Building Bazley's bound for ¹A₁, ³A₁ and ³B₂ in LiH₂³⁺ (isosceles triangle with apex angle 30°, R = 1.25 bohr)

Two electrons move in the continuum around fixed nuclei: H(1) and H(2) are each a distance R from Li, at an angle of 30°, where R = 1.25. In atomic units Ĥ = h₁ + h₂ + 1/r₁₂, with h = −∇²/2 − 1/r_H(1) − 3/r_Li − 1/r_H(2). Energies omit the nuclear repulsion, 1/0.647 + 2·3/1.25 ≈ 6.35. The point group is C2v, with H(1) at (0, 0.32, −0.72), Li at (0, 0, 0.48) and H(2) at (0, −0.32, −0.72). In each of the sectors ¹A₁ (totally symmetric), ³A₁ and ³B₂ (transforming like y), the levels are E₀ ≤ E₁ ≤ …, with each multiplet counted once. Which configurations carry the lower bound on E₀?

Bounds are rounded outwards (lower ones down, upper ones up). Gaps and percentages come from the printed numbers.

The states of h below −0.59 are counted by the eigenvalues above 1 of its Birman–Schwinger kernel. Expanding that in 1950 Sturmians, with a bound on the rest, shows that eigenvalue number 31 is at most 0.958, so there are only 30: 13×a₁ + 7×b₂ + 7×b₁ + 3×a₂. Gaussian orbitals |i⟩ approximate those, and 4×a₁ + 2×b₂ + 2×b₁ + a₂ more, marked °, allow for correlation. Bounds on their residuals prove h ≥ Σ eᵢ|i⟩⟨i| − 0.59(1 − P), where P projects on all 39. These are the main ones used below, with their radius about the centre of charge, their mean inverse distance from each kind of centre (which shows where they sit) and their e:

orbital | √⟨r²⟩ | ⟨1/r_H(1)⟩ | ⟨1/r_Li⟩ | e
1a₁ | 0.713 | 0.87 | 2.93 | −6.158
2a₁ | 1.09 | 1.57 | 1.05 | −3.610
1b₂ | 1.40 | 0.83 | 0.87 | −2.491
3a₁ | 2.0 | 0.51 | 0.84 | −2.046
4a₁ | 2.1 | 0.70 | 0.67 | −1.560
2b₂ | 2.1 | 0.63 | 0.60 | −1.470
5a₁ | 2.6 | 0.58 | 0.51 | −1.452
3b₂ | 3.1 | 0.42 | 0.44 | −1.193
7a₁ | 3.8 | 0.30 | 0.41 | −1.033
7b₂ | 5.5 | 0.25 | 0.26 | −0.697
13a₁ | 6.4 | 0.20 | 0.25 | −0.623
14a₁° | 2.1 | 1.11 | 1.42 | −0.287
16a₁° | 2.2 | 1.00 | 1.28 | −0.118
9b₂° | 2.5 | 0.87 | 1.16 | −0.045
17a₁° | 2.4 | 0.63 | 2.42 | 0.186

Without repulsion a configuration has its bare energy, the sum of its e. A state with an electron outside P is only known to lie above −6.158 − 0.59 = −6.748, a ceiling on every bound from these orbitals. Bazley's projection restores part of the repulsion: by Cauchy–Schwarz, 1/r₁₂ is at least the operator that is (Q r₁₂ Q)⁻¹ on a set Q of configurations and 0 elsewhere, so that replacement lowers every level. A bound is set either by an eigenvalue of the matrix inside Q or by something left outside. Q starts from the lowest configuration. Each later step adds the lowest one outside if that holds the bound down, and otherwise the one that gains most at that step. The first few give a certificate: with their bare energies D on a diagonal and a rounded matrix M ≥ Q r₁₂ Q, completing squares in D + M⁻¹ − x leaves as many negative ones as there are eigenvalues below x. That is done with the exact M⁻¹ and shown rounded, without terms under 0.0005, and rounding M and x can leave it a little below the table's row for the same configurations. The conclusions use each table's last row, and not these short certificates.

¹A₁ has 17·18/2 (a₁⊗a₁) + 9·10/2 (b₂⊗b₂) + 9·10/2 (b₁⊗b₁) + 4·5/2 (a₂⊗a₂) = 253 configurations. From above, 256 correlated Gaussians give −10.6529, which leaves 1.6631 to recover from bare (1a₁)².

added to Q | its bare energy | bound set by | E₀ ≥ | recovered
(1a₁)² | −6.158 − 6.158 = −12.316 | Q's matrix | −10.985 | 80.0%
1a₁ 3a₁ | −6.158 − 2.046 = −8.204 | Q's matrix | −10.956 | 81.8%
1a₁ 2a₁ | −6.158 − 3.610 = −9.768 | Q's matrix | −10.930 | 83.3%
1a₁ 17a₁° | −6.158 + 0.186 = −5.972 | Q's matrix | −10.906 | 84.8%
1a₁ 7a₁ | −6.158 − 1.033 = −7.191 | Q's matrix | −10.892 | 85.6%
1a₁ 13a₁ | −6.158 − 0.623 = −6.781 | Q's matrix | −10.876 | 86.6%
(2a₁)² | −3.610 − 3.610 = −7.220 | Q's matrix | −10.870 | 86.9%
all 253 |  | Q's matrix | −10.774 | 92.7%

For the first three, with x = −10.933:

rows of M | rows of M⁻¹, to four decimals | diagonal of D + M⁻¹ − x
0.752  −0.184  −0.180 | 1.4079  0.1356  0.1877 | 0.0249
−0.184  1.747  0.118 | 0.1356  0.5891  −0.0357 | 3.3181
−0.180  0.118  1.265 | 0.1877  −0.0357  0.8205 | 1.9855

The quadratic form is about 3.318(v₂ + 0.041v₁ − 0.011v₃)² + 1.985(v₃ + 0.095v₁)² + 0.0013v₁². Outside Q nothing is below 1a₁ 4a₁ at −7.718, so E₀ ≥ −10.933, against the table's −10.930.

³A₁ has 17·16/2 (a₁⊗a₁) + 9·8/2 (b₂⊗b₂) + 9·8/2 (b₁⊗b₁) + 4·3/2 (a₂⊗a₂) = 214 configurations. From above, 256 correlated Gaussians give −8.9929, which leaves 0.7751 to recover from bare 1a₁ 2a₁.

added to Q | its bare energy | bound set by | E₀ ≥ | recovered
1a₁ 2a₁ | −6.158 − 3.610 = −9.768 | Q's matrix | −9.073 | 89.7%
1a₁ 4a₁ | −6.158 − 1.560 = −7.718 | Q's matrix | −9.065 | 90.7%
2a₁ 3a₁ | −3.610 − 2.046 = −5.656 | Q's matrix | −9.058 | 91.6%
1a₁ 16a₁° | −6.158 − 0.118 = −6.276 | Q's matrix | −9.054 | 92.1%
1a₁ 5a₁ | −6.158 − 1.452 = −7.610 | Q's matrix | −9.048 | 92.9%
2a₁ 14a₁° | −3.610 − 0.287 = −3.897 | Q's matrix | −9.045 | 93.3%
2a₁ 4a₁ | −3.610 − 1.560 = −5.170 | Q's matrix | −9.042 | 93.7%
all 214 |  | Q's matrix | −9.007 | 98.2%

For the first three, with x = −9.059:

rows of M | rows of M⁻¹, to four decimals | diagonal of D + M⁻¹ − x
1.439  −0.219  −0.187 | 0.7135  0.0727  0.0574 | 0.0045
−0.219  2.136  0.015 | 0.0727  0.4756  0.0028 | 1.8166
−0.187  0.015  2.307 | 0.0574  0.0028  0.4381 | 3.8411

The quadratic form is about 3.841(v₃ + 0.015v₁ + 0.001v₂)² + 1.817(v₂ + 0.040v₁)² + 0.0007v₁². Outside Q nothing is below 1a₁ 3a₁ at −8.204, so E₀ ≥ −9.059, against the table's −9.058.

³B₂ has 17·9 (a₁⊗b₂) + 9·4 (b₁⊗a₂) = 189 configurations. From above, 256 correlated Gaussians give −7.9109, which leaves 0.7381 to recover from bare 1a₁ 1b₂.

added to Q | its bare energy | bound set by | E₀ ≥ | recovered
1a₁ 1b₂ | −6.158 − 2.491 = −8.649 | Q's matrix | −7.988 | 89.6%
1a₁ 3b₂ | −6.158 − 1.193 = −7.351 | Q's matrix | −7.975 | 91.3%
1a₁ 9b₂° | −6.158 − 0.045 = −6.203 | Q's matrix | −7.968 | 92.3%
1a₁ 7b₂ | −6.158 − 0.697 = −6.855 | Q's matrix | −7.960 | 93.3%
1b₂ 3a₁ | −2.491 − 2.046 = −4.537 | Q's matrix | −7.954 | 94.2%
2a₁ 2b₂ | −3.610 − 1.470 = −5.080 | Q's matrix | −7.952 | 94.4%
1a₁ 2b₂ | −6.158 − 1.470 = −7.628 | Q's matrix | −7.950 | 94.7%
all 189 |  | Q's matrix | −7.924 | 98.2%

For the first three, with x = −7.969:

rows of M | rows of M⁻¹, to four decimals | diagonal of D + M⁻¹ − x
1.513  −0.368  −0.162 | 0.6927  0.0957  0.0791 | 0.0127
−0.368  3.016  −0.426 | 0.0957  0.3554  0.0863 | 0.9734
−0.162  −0.426  1.934 | 0.0791  0.0863  0.5427 | 2.3087

The quadratic form is about 2.309(v₃ + 0.034v₁ + 0.037v₂)² + 0.970(v₂ + 0.096v₁)² + 0.0011v₁². Outside Q nothing is below 1a₁ 2b₂ at −7.628, so E₀ ≥ −7.969, against the table's −7.968.

Taking out of the full Q every configuration with an orbital of one symmetry lowers the bounds by:

orbitals | ¹A₁ | ³A₁ | ³B₂
a₁ | 1.542 (to bare (1a₁)²) | 0.761 (to bare 1a₁ 2a₁) | 0.725 (to bare 1a₁ 1b₂)
b₂ | 0.020 | 0.004 | 0.725 (to bare 1a₁ 1b₂)
b₁ | 0.019 | 0.003 | 0.004
a₂ | 0.001 | under 0.001 | 0.004

The full bounds took 43 s. In the vector that attains each (uncertified), the slack comes from the projected repulsion and from replacing h by e. Those two parts reach from the unrounded bound up to that vector's own true energy, and so need not add up to the gap to the Gaussians' upper bound. That gap is also given relative to the ionization energy (the ion's ground energy, from a separate trial function, less this level's upper bound: −6.156 + 10.652 = 4.496 for ¹A₁, −6.156 + 8.992 = 2.836 for ³A₁, −6.156 + 7.910 = 1.754 for ³B₂).

sector | leading weights | true − projected repulsion | ⟨h₁ + h₂⟩ − bare | gap
¹A₁ | (1a₁)² 0.973, 1a₁ 2a₁ 0.016, 1a₁ 3a₁ 0.0050 | 1.5695 − 1.4446 = 0.1249 | 0.0129 | 0.1211 (2.7%)
³A₁ | 1a₁ 2a₁ 0.992, 1a₁ 4a₁ 0.0026, 1a₁ 5a₁ 0.0014 | 0.7484 − 0.7400 = 0.0084 | 0.0080 | 0.0141 (0.50%)
³B₂ | 1a₁ 1b₂ 0.974, 1a₁ 3b₂ 0.015, 1a₁ 2b₂ 0.0054 | 0.6956 − 0.6862 = 0.0094 | 0.0071 | 0.0131 (0.75%)